What the relaxed density matrices get wrong

Example 1: borinic acid, in 6-31G*

Borinic acid (BH₃O, SMILES BO). Its nuclei are fixed at these points, in Å:
B 0.033 −0.703 0
O −0.121 0.614 0
H3 −0.956 −1.332 0
H4 1.094 −1.221 0
H5 0.668 1.157 0
We keep 12 electrons in 32 localized RHF/6-31G* orbitals, and freeze 4 core electrons. Filled in Hartree–Fock: 1 = σ(B–O), 2 = σ(B–H3), 3 = σ(B–H4), 4 = sp(O), 5 = pz(O), 6 = σ(O–H5). Empty: 7 = pz(B), 8 = σ*(B–O), 9 = σ*(B–H3), 10 = σ*(B–H4), 11 = σ*(O–H5). Outer (empty, and beyond the valence shells): 12–20 = s, px, py, pz, dxy, dyz, dz², dxz, dx²−y² on B; 21–29 = s, px, py, pz, dxy, dyz, dz², dxz, dx²−y² on O; 30 = s on H3; 31 = s on H4; 32 = s on H5.

H is the Hamiltonian in these orbitals, defined by its integrals rounded to doubles, and E₀ is its lowest singlet energy, in this finite basis and not the continuum. Energies are in millihartree, measured from the Hartree–Fock energy, rounded to −101.31886 hartree. Hartree–Fock means the solution that our iterations reach, which need not be the lowest. Bounds are proved, rounding errors included, and other numbers are only computed. The bounds are rounded outwards, and the windows between them come from the printed numbers. A solve can stop short of its optimum, usually by under 0.1 millihartree, so two solves of the same program can differ slightly.

A lower bound L comes from a semidefinite program that writes H − L as a sum of squares, plus terms that vanish at this electron number and spin. The P, Q and G conditions supply the squares O†O in which O is a sum of terms a_p a_q (P), of terms a†_p a†_q (Q), or of terms a†_p a_q and a constant (G). The T2′ condition supplies (C + u)†(C + u) + (C + v)(C + v)†, whose three-body parts cancel. Here C is a sum of cubic terms a†_p a_q a_r, and u and v are sums of single annihilators. We use the doublet part of T2′, in which C has spin ½ and is a sum of terms E_pq a_r, where E_pq = a†_p↑ a_q↑ + a†_p↓ a_q↓. The dual program minimizes the energy over one- and two-electron density matrices that give the vanishing terms a zero mean and no allowed square a negative one. No real state need have these relaxed density matrices. A square's mean is a quadratic form in its coefficients, so each condition says that this form's matrix has no negative eigenvalue. To write it, we normal-order the terms with respect to Hartree–Fock, and count distinct products of spin-orbital operators as orthonormal.

An upper bound comes from a trial state, for which we try two or more choices of orbitals and starting point, suggested by a rough solve with T2′, and keep the most promising. Apart from the bound, we compute the state's second-order perturbation correction, from a random sample of its terms if there are too many to sum. After the rough solve, each solve starts near the trial state's density matrices or from an earlier solution, so a relaxed value that hardly affects the lower bound can stay too close to the trial state's.

A selected-CI trial state of about 1.9 million determinants in localized orbitals gives E₀ ≤ −275.6, and second-order perturbation theory would lower its energy by 1.6. In the tables of lower bounds, each row adds its own conditions to P, Q and G. Some rows restrict the index triples pqr of C, but not u and v. Occupied means filled in Hartree–Fock, and outer orbitals are the empty ones beyond the valence shells. Before the bound comes the lowest eigenvalue of the added matrix at the relaxed density matrices of P, Q and G, in thousandths. A negative eigenvalue is a violation, and any above −0.05 is shown as 0.
conditions | T2′ triples | lowest eigenvalue | E₀ ≥ | window
(a) P, Q and G alone | 0 | – | −343.3 | 67.7
(b) T2′ with p empty and q and r occupied, or the reverse | 4992 | −13.5 | −313.3 | 37.7
(c) T2′ with q or r occupied | 11136 | −13.9 | −287.6 | 12.0
(d) T2′ in full | 32768 | −24.6 | −279.3 | 3.7

To see how each relaxation gets below the truth, we compare its density matrices with the trial state's, which are themselves only approximate. Write H as its Hartree–Fock energy plus the Fock operator and the repulsion, both normal-ordered with respect to Hartree–Fock. The class (pq|rs) holds the repulsion's terms that move one electron from q to p and another from s to r, and their adjoints, where f is a filled spin orbital and e an empty one. These are their means.
part of H | trial state | (a) | (b) | (c) | (d)
Fock operator | 311.2 | 425.2 | 412.1 | 349.1 | 325.6
(fe|fe), double excitations | −536.7 | −675.0 | −607.9 | −564.4 | −547.7
(fe|ef), exchange between a hole and a particle | 85.8 | 118.8 | 118.3 | 93.7 | 88.6
(ff|ee), attraction between a hole and a particle | −257.3 | −648.6 | −589.6 | −355.5 | −276.3
(ff|ff), scattering of two holes | 69.0 | 229.8 | 208.0 | 103.5 | 74.9
(ee|ee), scattering of two particles | 69.6 | 240.1 | 210.4 | 106.9 | 75.5
(ff|fe), a hole making a particle–hole pair | −10.5 | −20.7 | −41.4 | −13.6 | −11.9
(ee|fe), a particle making a particle–hole pair | −6.8 | −12.9 | −23.1 | −7.2 | −7.9
total, before rounding | −275.7 | −343.3 | −313.2 | −287.5 | −279.2

The Fock operator charges for moving electrons. These are the changes in occupation from Hartree–Fock, in thousandths, for some of the orbitals.
orbital | trial state | (a) | (b) | (c) | (d)
1 σ(B–O) | −27 | −33 | −35 | −28 | −28
2 σ(B–H3) | −30 | −46 | −43 | −38 | −32
4 sp(O) | −29 | −46 | −41 | −35 | −30
5 pz(O) | −47 | −71 | −77 | −57 | −50
6 σ(O–H5) | −31 | −38 | −39 | −32 | −32
7 pz(B) | 31 | 57 | 63 | 40 | 34
8 σ*(B–O) | 20 | 29 | 29 | 24 | 21
9 σ*(B–H3) | 17 | 24 | 23 | 20 | 18
10 σ*(B–H4) | 18 | 25 | 24 | 21 | 19
11 σ*(O–H5) | 25 | 35 | 34 | 29 | 26
12 outer s(B) | 2.9 | 4.3 | 4.0 | 3.5 | 3.2
13 outer px(B) | 3.9 | 5.5 | 5.4 | 4.7 | 4.3
16 outer dxy(B) | 3.0 | 4.0 | 3.8 | 3.4 | 3.2
21 outer s(O) | 4.1 | 5.3 | 4.9 | 4.4 | 4.3
22 outer px(O) | 8.2 | 9.8 | 9.6 | 8.8 | 8.5
25 outer dxy(O) | 4.2 | 5.6 | 5.3 | 4.6 | 4.3
30 outer s(H3) | 3.3 | 4.1 | 4.0 | 3.8 | 3.5

Next we sort the amplitudes ⟨a†_a↑ a†_b↓ a_j↓ a_i↑⟩ of the double excitations by their size in the trial state. The entries are the sums of their squares, in thousandths.
size (leaving out those under 0.0003) | number | trial state | (a) | (b) | (c) | (d)
over 0.03 | 9 | 26.0 | 40.8 | 39.2 | 29.6 | 26.5
0.01 to 0.03 | 85 | 19.9 | 34.4 | 27.4 | 22.0 | 20.6
0.003 to 0.01 | 791 | 22.2 | 51.3 | 32.0 | 25.9 | 23.4
0.001 to 0.003 | 1984 | 6.32 | 20.5 | 9.75 | 7.90 | 7.01
0.0003 to 0.001 | 3754 | 1.35 | 7.97 | 2.50 | 1.80 | 1.60

Last, in each class, some of the single means that P, Q and G get most wrong. Each is of a†_p↑ a†_r↓ a_s↓ a_q↑, normal-ordered and in thousandths, and comes after its coefficient (pq|rs) in H.

Double excitations:
p,q,r,s | (pq|rs) | trial state | (a) | (b) | (c) | (d)
1,26,1,26: σ(B–O), outer dyz(O), σ(B–O), outer dyz(O) | 68 | −11.5 | −25.0 | −14.9 | −12.8 | −11.7
1,29,1,29: σ(B–O), outer dx²−y²(O), σ(B–O), outer dx²−y²(O) | 69 | −11.6 | −23.4 | −14.8 | −12.7 | −11.8
2,9,2,9: σ(B–H3), σ*(B–H3), σ(B–H3), σ*(B–H3) | 138 | −73.0 | −85.7 | −80.2 | −76.1 | −73.4
2,7,3,7: σ(B–H3), pz(B), σ(B–H4), pz(B) | 16 | −14.5 | −37.5 | −17.0 | −18.2 | −15.2
3,10,3,10: σ(B–H4), σ*(B–H4), σ(B–H4), σ*(B–H4) | 138 | −73.7 | −88.1 | −81.5 | −77.3 | −74.2
4,10,5,7: sp(O), σ*(B–H4), pz(O), pz(B) | −22 | 11.8 | 23.9 | 18.1 | 14.5 | 12.3
5,7,5,7: pz(O), pz(B), pz(O), pz(B) | 73 | −60.0 | −90.0 | −105.0 | −69.9 | −61.8
6,11,6,11: σ(O–H5), σ*(O–H5), σ(O–H5), σ*(O–H5) | 182 | −74.1 | −90.7 | −83.8 | −77.2 | −74.7
6,29,6,29: σ(O–H5), outer dx²−y²(O), σ(O–H5), outer dx²−y²(O) | 78 | −12.8 | −24.6 | −16.0 | −13.7 | −13.0

Exchange between a hole and a particle:
p,q,r,s | (pq|rs) | trial state | (a) | (b) | (c) | (d)
1,8,7,5: σ(B–O), σ*(B–O), pz(B), pz(O) | 76 | 5.0 | 6.9 | 7.6 | 5.4 | 5.0
2,11,11,3: σ(B–H3), σ*(O–H5), σ*(O–H5), σ(B–H4) | 0 | 0.0 | −1.8 | −0.7 | 0.0 | 0.0
4,10,7,5: sp(O), σ*(B–H4), pz(B), pz(O) | −22 | −2.1 | −4.1 | −4.4 | −2.5 | −2.2
5,7,7,5: pz(O), pz(B), pz(B), pz(O) | 73 | 5.9 | 8.4 | 9.9 | 6.9 | 6.3

Attraction between a hole and a particle:
p,q,r,s | (pq|rs) | trial state | (a) | (b) | (c) | (d)
2,2,7,7: σ(B–H3), σ(B–H3), pz(B), pz(B) | 400 | −1.6 | −10.0 | −8.8 | −4.2 | −1.9
3,3,7,7: σ(B–H4), σ(B–H4), pz(B), pz(B) | 399 | −1.6 | −10.3 | −8.9 | −4.1 | −1.9
5,5,7,7: pz(O), pz(O), pz(B), pz(B) | 399 | −5.7 | −15.8 | −18.1 | −7.9 | −6.2

Scattering of two holes:
p,q,r,s | (pq|rs) | trial state | (a) | (b) | (c) | (d)
2,2,5,5: σ(B–H3), σ(B–H3), pz(O), pz(O) | 280 | 0.9 | 11.3 | 9.9 | 4.3 | 1.2
3,3,5,5: σ(B–H4), σ(B–H4), pz(O), pz(O) | 275 | 0.9 | 11.6 | 10.1 | 4.2 | 1.2

Scattering of two particles:
p,q,r,s | (pq|rs) | trial state | (a) | (b) | (c) | (d)
7,7,7,7: pz(B), pz(B), pz(B), pz(B) | 471 | 5.9 | 16.4 | 17.9 | 8.2 | 6.4
7,7,11,11: pz(B), pz(B), σ*(O–H5), σ*(O–H5) | 303 | 0.8 | 6.1 | 5.4 | 2.2 | 1.0

A hole making a particle–hole pair:
p,q,r,s | (pq|rs) | trial state | (a) | (b) | (c) | (d)
2,7,4,5: σ(B–H3), pz(B), sp(O), pz(O) | 3 | −0.2 | −1.8 | −1.4 | −0.3 | −0.2
3,3,3,10: σ(B–H4), σ(B–H4), σ(B–H4), σ*(B–H4) | −50 | 0.9 | 2.2 | 2.7 | 1.4 | 1.0
3,7,6,5: σ(B–H4), pz(B), σ(O–H5), pz(O) | 4 | −0.1 | −1.4 | −0.8 | −0.1 | −0.1
5,5,5,7: pz(O), pz(O), pz(O), pz(B) | −129 | 2.8 | 5.6 | 8.3 | 3.8 | 3.2

A particle making a particle–hole pair:
p,q,r,s | (pq|rs) | trial state | (a) | (b) | (c) | (d)
1,8,7,7: σ(B–O), σ*(B–O), pz(B), pz(B) | 19 | −1.8 | −3.2 | −5.5 | −2.1 | −1.9
4,10,7,7: sp(O), σ*(B–H4), pz(B), pz(B) | −1 | 0.7 | 2.0 | 2.9 | 0.7 | 0.7
5,7,7,7: pz(O), pz(B), pz(B), pz(B) | 23 | −3.3 | −6.8 | −8.5 | −4.3 | −3.6

With P, Q and G alone, 19 of the 26 errors here that have a nonzero coefficient lower the energy. Over whole classes, that relaxation's errors are 114.0 in the Fock operator, −138.3 in the double excitations, 33.0 in the exchange, −391.3 + 160.8 + 170.5 = −60.0 in the attraction and scattering together, and −10.2 − 6.1 = −16.3 in the last two classes.

Example 2: metaboric acid with its O1–H bond stretched to 2.05 Å, in 6-31G

The definitions and methods carry over from above, with every symbol now referring to this example.

Metaboric acid (BHO₂, SMILES OB=O, with its heavy atoms numbered from the left), with its O1–H bond stretched from 0.95 to 2.05 Å. Its nuclei are fixed at these points, in Å:
O1 0.142 −1.149 0
B 0.041 0.152 0
O3 0.021 1.348 0
H −1.516 −2.354 0
We keep 16 electrons in 26 localized RHF/6-31G orbitals, and freeze 6 core electrons. Filled in Hartree–Fock: 1 = sp(O1), 2 = pz(O1), 3 = σ(O1–B), 4 = σ(O1–H), 5 = σ(B–O3), 6 = πz(B–O3), 7 = π(B–O3), 8 = sp(O3). Empty: 9 = σ*(O1–B), 10 = σ*(O1–H), 11 = σ*(B–O3), 12 = πz*(B–O3), 13 = π*(B–O3). Outer (empty, and beyond the valence shells): 14–17 = s, px, py, pz on O1; 18–21 = s, px, py, pz on B; 22–25 = s, px, py, pz on O3; 26 = s on H.

Energies are in millihartree, measured from the Hartree–Fock energy, rounded to −174.77370 hartree.

The T1 condition supplies C†C + CC† with C a sum of terms a_p a_q a_r. For a singlet, T1 and T2′ each split by the spin of C, into a doublet and a quartet part. The quartet part of T2′ has no u or v, so it is plain T2.

A selected-CI trial state of about 2 million determinants in natural orbitals gives E₀ ≤ −385.4, and second-order perturbation theory would lower its energy by 3.1. In the tables of lower bounds, each row adds its own conditions to P, Q and G. T2′ there means its doublet part.
conditions | T2′ triples | lowest eigenvalue | E₀ ≥ | window
(a) P, Q and G alone | 0 | – | −478.7 | 93.3
(b) T1 | – | −20.0 | −453.6 | 68.2
(c) T2′ with at most one outer index | 8788 | −45.4 | −403.6 | 18.2
(d) T2′ in full | 17576 | −46.9 | −393.7 | 8.3

part of H | trial state | (a) | (b) | (c) | (d)
Fock operator | 494.7 | 700.9 | 664.8 | 565.4 | 537.7
(fe|fe), double excitations | −672.6 | −790.9 | −766.7 | −698.4 | −683.9
(fe|ef), exchange between a hole and a particle | 224.3 | 279.3 | 268.0 | 238.4 | 230.4
(ff|ee), attraction between a hole and a particle | −704.9 | −1311.4 | −1186.9 | −820.4 | −764.9
(ff|ff), scattering of two holes | 198.2 | 436.9 | 399.1 | 230.2 | 212.3
(ee|ee), scattering of two particles | 189.9 | 423.0 | 366.3 | 223.9 | 204.8
(ff|fe), a hole making a particle–hole pair | −69.4 | −134.8 | −131.7 | −86.1 | −79.3
(ee|fe), a particle making a particle–hole pair | −45.6 | −81.4 | −66.4 | −56.7 | −50.9
total, before rounding | −385.5 | −478.5 | −453.6 | −403.7 | −393.7
A total can fall slightly below its proved lower bound, as the relaxed density matrices aren't fully converged.

These are the changes in occupation from Hartree–Fock, in thousandths, for some of the orbitals.
orbital | trial state | (a) | (b) | (c) | (d)
1 sp(O1) | −32 | −48 | −46 | −35 | −36
2 pz(O1) | −35 | −192 | −159 | −71 | −53
3 σ(O1–B) | −25 | −36 | −34 | −27 | −27
4 σ(O1–H) | −361 | −305 | −336 | −357 | −360
5 σ(B–O3) | −20 | −26 | −26 | −21 | −21
6 πz(B–O3) | −46 | −166 | −123 | −76 | −61
7 π(B–O3) | −162 | −190 | −191 | −187 | −182
8 sp(O3) | −21 | −37 | −34 | −23 | −24
9 σ*(O1–B) | 29 | 47 | 47 | 34 | 32
10 σ*(O1–H) | 457 | 651 | 606 | 511 | 495
11 σ*(B–O3) | 19 | 28 | 28 | 21 | 21
12 πz*(B–O3) | 56 | 78 | 79 | 66 | 63
14 outer s(O1) | 5.7 | 8.2 | 7.6 | 7.0 | 6.2
15 outer px(O1) | 9 | 13 | 12 | 11 | 10
18 outer s(B) | 3.1 | 5.7 | 5.9 | 4.6 | 3.5
19 outer px(B) | 2.5 | 4.7 | 4.7 | 3.8 | 2.9
26 outer s(H) | 2.6 | 4.9 | 4.4 | 3.3 | 3.0

Next we sort the amplitudes ⟨a†_a↑ a†_b↓ a_j↓ a_i↑⟩ of the double excitations by their size in the trial state.
size (leaving out those under 0.0003) | number | trial state | (a) | (b) | (c) | (d)
over 0.03 | 24 | 148 | 118 | 125 | 137 | 139
0.01 to 0.03 | 139 | 35.7 | 63.6 | 55.2 | 39.2 | 37.5
0.003 to 0.01 | 599 | 17.2 | 47.1 | 37.3 | 20.8 | 18.7
0.001 to 0.003 | 1269 | 4.16 | 17.0 | 12.3 | 5.60 | 4.77
0.0003 to 0.001 | 2299 | 0.79 | 5.4 | 3.8 | 1.2 | 0.93

Last, in each class, some of the single means that P, Q and G get most wrong.

Double excitations:
p,q,r,s | (pq|rs) | trial state | (a) | (b) | (c) | (d)
2,12,2,12: pz(O1), πz*(B–O3), pz(O1), πz*(B–O3) | 61 | −38.2 | −61.8 | −57.6 | −44.8 | −41.5
2,12,4,13: pz(O1), πz*(B–O3), σ(O1–H), π*(B–O3) | −39 | 16.9 | 37.8 | 32.3 | 20.8 | 19.3
4,13,4,13: σ(O1–H), π*(B–O3), σ(O1–H), π*(B–O3) | 40 | −12.2 | −37.5 | −29.0 | −16.6 | −14.1
4,10,7,10: σ(O1–H), σ*(O1–H), π(B–O3), σ*(O1–H) | 25 | −113.3 | −90.4 | −99.4 | −106.2 | −108.1
10,4,10,4: σ*(O1–H), σ(O1–H), σ*(O1–H), σ(O1–H) | 171 | −291.2 | −217.2 | −234.9 | −273.7 | −278.4

Exchange between a hole and a particle:
p,q,r,s | (pq|rs) | trial state | (a) | (b) | (c) | (d)
2,10,10,2: pz(O1), σ*(O1–H), σ*(O1–H), pz(O1) | 12 | 0.0 | 46.1 | 37.1 | 9.5 | 5.1
2,10,10,6: pz(O1), σ*(O1–H), σ*(O1–H), πz(B–O3) | −1 | 0.3 | −35.0 | −24.2 | −8.7 | −3.5
6,10,10,6: πz(B–O3), σ*(O1–H), σ*(O1–H), πz(B–O3) | 1 | −0.3 | 47.1 | 25.9 | 9.7 | 5.1
12,2,2,12: πz*(B–O3), pz(O1), pz(O1), πz*(B–O3) | 61 | 6.7 | 18.4 | 13.9 | 8.6 | 7.9

Attraction between a hole and a particle:
p,q,r,s | (pq|rs) | trial state | (a) | (b) | (c) | (d)
4,4,10,10: σ(O1–H), σ(O1–H), σ*(O1–H), σ*(O1–H) | 441 | −149.3 | −133.1 | −142.0 | −149.8 | −150.2
4,4,13,13: σ(O1–H), σ(O1–H), π*(B–O3), π*(B–O3) | 315 | −5.5 | −17.5 | −11.9 | −6.2 | −6.1
6,6,12,12: πz(B–O3), πz(B–O3), πz*(B–O3), πz*(B–O3) | 448 | −6.9 | −19.9 | −16.3 | −9.1 | −8.3
10,10,2,2: σ*(O1–H), σ*(O1–H), pz(O1), pz(O1) | 377 | −5.5 | −33.0 | −26.5 | −10.2 | −8.3

Scattering of two holes:
p,q,r,s | (pq|rs) | trial state | (a) | (b) | (c) | (d)
2,2,4,4: pz(O1), pz(O1), σ(O1–H), σ(O1–H) | 522 | 5.1 | 25.7 | 20.0 | 8.9 | 6.9
4,4,4,4: σ(O1–H), σ(O1–H), σ(O1–H), σ(O1–H) | 510 | 128.9 | 103.2 | 108.6 | 121.0 | 123.4
6,6,4,4: πz(B–O3), πz(B–O3), σ(O1–H), σ(O1–H) | 205 | 4.4 | 21.4 | 16.1 | 8.9 | 7.1

Scattering of two particles:
p,q,r,s | (pq|rs) | trial state | (a) | (b) | (c) | (d)
10,10,12,12: σ*(O1–H), σ*(O1–H), πz*(B–O3), πz*(B–O3) | 232 | 8.7 | 22.3 | 21.7 | 11.7 | 10.9
10,10,13,13: σ*(O1–H), σ*(O1–H), π*(B–O3), π*(B–O3) | 237 | 10.2 | 22.1 | 21.8 | 12.1 | 12.0
13,13,13,13: π*(B–O3), π*(B–O3), π*(B–O3), π*(B–O3) | 470 | 8.6 | 20.7 | 16.4 | 9.6 | 9.3

A hole making a particle–hole pair:
p,q,r,s | (pq|rs) | trial state | (a) | (b) | (c) | (d)
2,2,10,4: pz(O1), pz(O1), σ*(O1–H), σ(O1–H) | 189 | −0.5 | −29.5 | −23.1 | −7.6 | −4.7
4,6,6,10: σ(O1–H), πz(B–O3), πz(B–O3), σ*(O1–H) | 0 | 0.2 | −23.7 | −11.7 | −2.3 | 0.1

A particle making a particle–hole pair:
p,q,r,s | (pq|rs) | trial state | (a) | (b) | (c) | (d)
4,13,10,10: σ(O1–H), π*(B–O3), σ*(O1–H), σ*(O1–H) | 55 | −5.4 | −18.0 | −13.7 | −7.2 | −6.4
6,10,10,12: πz(B–O3), σ*(O1–H), σ*(O1–H), πz*(B–O3) | 0 | −1.6 | −16.4 | −11.0 | −4.6 | −3.0
7,10,10,10: π(B–O3), σ*(O1–H), σ*(O1–H), σ*(O1–H) | −47 | 26.3 | 37.8 | 37.2 | 34.0 | 31.0
10,4,10,10: σ*(O1–H), σ(O1–H), σ*(O1–H), σ*(O1–H) | −55 | 70.9 | 91.5 | 90.6 | 75.8 | 73.9

With P, Q and G alone, 11 of the 23 errors here that have a nonzero coefficient lower the energy. Over whole classes, that relaxation's errors are 206.2 in the Fock operator, −118.3 in the double excitations, 55.0 in the exchange, −606.5 + 238.7 + 233.1 = −134.7 in the attraction and scattering together, and −65.4 − 35.8 = −101.2 in the last two classes.